Sturmian bounds for H₆⁵⁺ as a square umbrella

Nucleus 1 (charge 1) is at (0,0,0); nuclei 2–5 (charge 1) are at height z = −1.2, 2.1 from the z axis, at azimuths 0°, 90°, 180° and 270°; nucleus 6 (charge 1) is at (0,0,3.6). They are held fixed. An electron in ℝ³, at distances r₁, …, r₆ from them, has H = −½Δ − 1/r₁ − … − 1/r₆ in atomic units. We enclose its ground energy E.

Bounds are rounded outwards (lower ones down, upper ones up), and the ratios Mv/v up for E's lower bound and down for its upper one. Gaps and percentages of −E come from the printed bounds.

The point group C₄v makes the sites within {2–5} equivalent. The table gives the distances Rᵢⱼ, the potential of the other charges Zⱼ, and ⟨H⟩ (rounded up) in each nucleus's own 1s orbital. Distances, overlaps and matrices are shown rounded, but used unrounded.
site | to 1 | to 2 | to 3 | to 4 | to 5 | to 6 | Σ Zⱼ/Rᵢⱼ | 1s energy
1 | 0 | 2.42 | 2.42 | 2.42 | 2.42 | 3.6 | 1.93 | −2.38
2 | 2.42 | 0 | 2.97 | 4.2 | 2.97 | 5.24 | 1.52 | −1.99
6 | 3.6 | 5.24 | 5.24 | 5.24 | 5.24 | 0 | 1.04 | −1.54
Site 1 gives E ≤ −2.38, and merging all 6 units of charge gives E ≥ −18.

In the inner product of −½Δ + k²/2, k/rᵢ = Σₙ Pᵢₙ/n, where Pᵢₙ projects on the n² Sturmians of shell n about site i (hydrogen orbitals, all with exponent k). So H ≥ −k²/2 exactly when K = Σ ZᵢPᵢₙ/n is at most k (Birman–Schwinger). Past shell N, replacing 1/n by 1/(N+1) raises K and gives a lower bound on E, while replacing it by 0 gives an upper bound. As Σₙ Pᵢₙ = 1, either leaves a finite matrix.

For N = 1, K ≤ 3 + ½Σ ZᵢPᵢ₁, and that sum's nonzero eigenvalues are those of Mᵢⱼ = S(Rᵢⱼ)Zⱼ, with the overlap S(R) = (1+kR)e^(−kR). For a positive v, the top one lies between the least and greatest (Mv)ᵢ/vᵢ (Collatz–Wielandt). At k = 3.55, S(2.42) = 0.0018 and the rest are under 0.0005. With v = 1 the greatest ratio is 1.008. So K ≤ 3 + 1.008/2 ≤ 3.55, and E ≥ −6.30125.
For the upper bound, K ≥ Σ ZᵢPᵢ₁. At k = 1.38, S(2.42) = 0.154, S(2.97) = 0.085, S(3.6) = 0.042, S(4.2) = 0.021 and S(5.24) = 0.0060. Here are M, with its columns summed over equivalent sites, and a v:
M | 1 | 2–5 | 6 | v | Mv/v
1 | 1 | 0.616 | 0.042 | 3 | 1.410
2 | 0.154 | 1.190 | 0.006 | 2 | 1.421
6 | 0.042 | 0.024 | 1 | 0 | –
So K reaches 1.410 ≥ 1.38, and E ≤ −0.9522.

More shells, with k tuned, give these bounds in interval arithmetic. Only functions invariant under C₄v are needed, as the ground state is positive.
N | functions | tail 6/(N+1) | lower | upper | gap/(−E) | time
1 | 3 | 3 | −6.14 | −0.98 | 207% | 20 ms
2 | 10 | 2 | −3.62 | −1.44 | 88% | 20 ms
3 | 22 | 3/2 | −2.81 | −1.89 | 37% | 10 ms
4 | 40 | 6/5 | −2.60 | −2.19 | 16% | 20 ms
6 | 104 | 6/7 | −2.512 | −2.431 | 3.3% | 30 ms
8 | 212 | 2/3 | −2.499 | −2.477 | 0.88% | 60 ms
12 | 612 | 6/13 | −2.4932 | −2.4861 | 0.29% | 0.3 s
16 | 1336 | 6/17 | −2.4917 | −2.4886 | 0.12% | 1.8 s
18 | 1850 | 6/19 | −2.4914 | −2.4891 | 0.092% | 3.3 s
From N = 12 to 18 the gap falls like N^−2.8. The upper bound passes site 1's −2.38 by N = 6. An uncertified Ritz calculation in 294 Gaussians gives −2.4905.

A cut only misprices the weight beyond it. Here, uncertified, are the N = 18 trial state's weights ⟨Pᵢₙ⟩ in percent, the Gaussians' ⟨1/rᵢ⟩ = −∂E/∂Zᵢ, and the same derivative of the N = 2 lower bound.
site | n=1 | 2 | 3 | 4 | 5 | 6 | 7 | 8 | n>8 | ⟨1/rᵢ⟩ | at N=2
1 | 46.6 | 33.7 | 14.1 | 3.4 | 0.8 | 0.6 | 0.3 | 0.1 | 0.4 | 0.948 | 1.65
2 | 5.9 | 14.2 | 29.4 | 32.0 | 12.8 | 1.8 | 1.0 | 0.7 | 2.2 | 0.465 | 1.09
6 | <0.1 | 0.2 | 2.0 | 9.6 | 25.3 | 33.8 | 19.9 | 3.9 | 5.3 | 0.240 | 0.851
So ⟨−½Δ⟩ ≈ −2.490 + 0.948 + 4×0.465 + 0.240 ≈ 0.56. Cutting only some sites from 12 shells to 2 drops the lower bound from −2.494 to −3.076 for {2–5} (23% of −E), −2.731 for {6} (9.5%) and −2.506 for {1} (0.48%).

Changing the charge of {6}, at N = 12:
charge | E
0.25 | [−2.3147, −2.3094]
0.5 | [−2.3737, −2.3678]
0.75 | [−2.4332, −2.4266]
1 | [−2.4932, −2.4861]
1.25 | [−2.5538, −2.5461]
1.5 | [−2.6152, −2.6069]
E is concave in it, with slope −⟨1/r₆⟩. So the chords from 1 to 0.25 and 1.5 prove 0.22 ≤ ⟨1/r₆⟩ ≤ 0.259.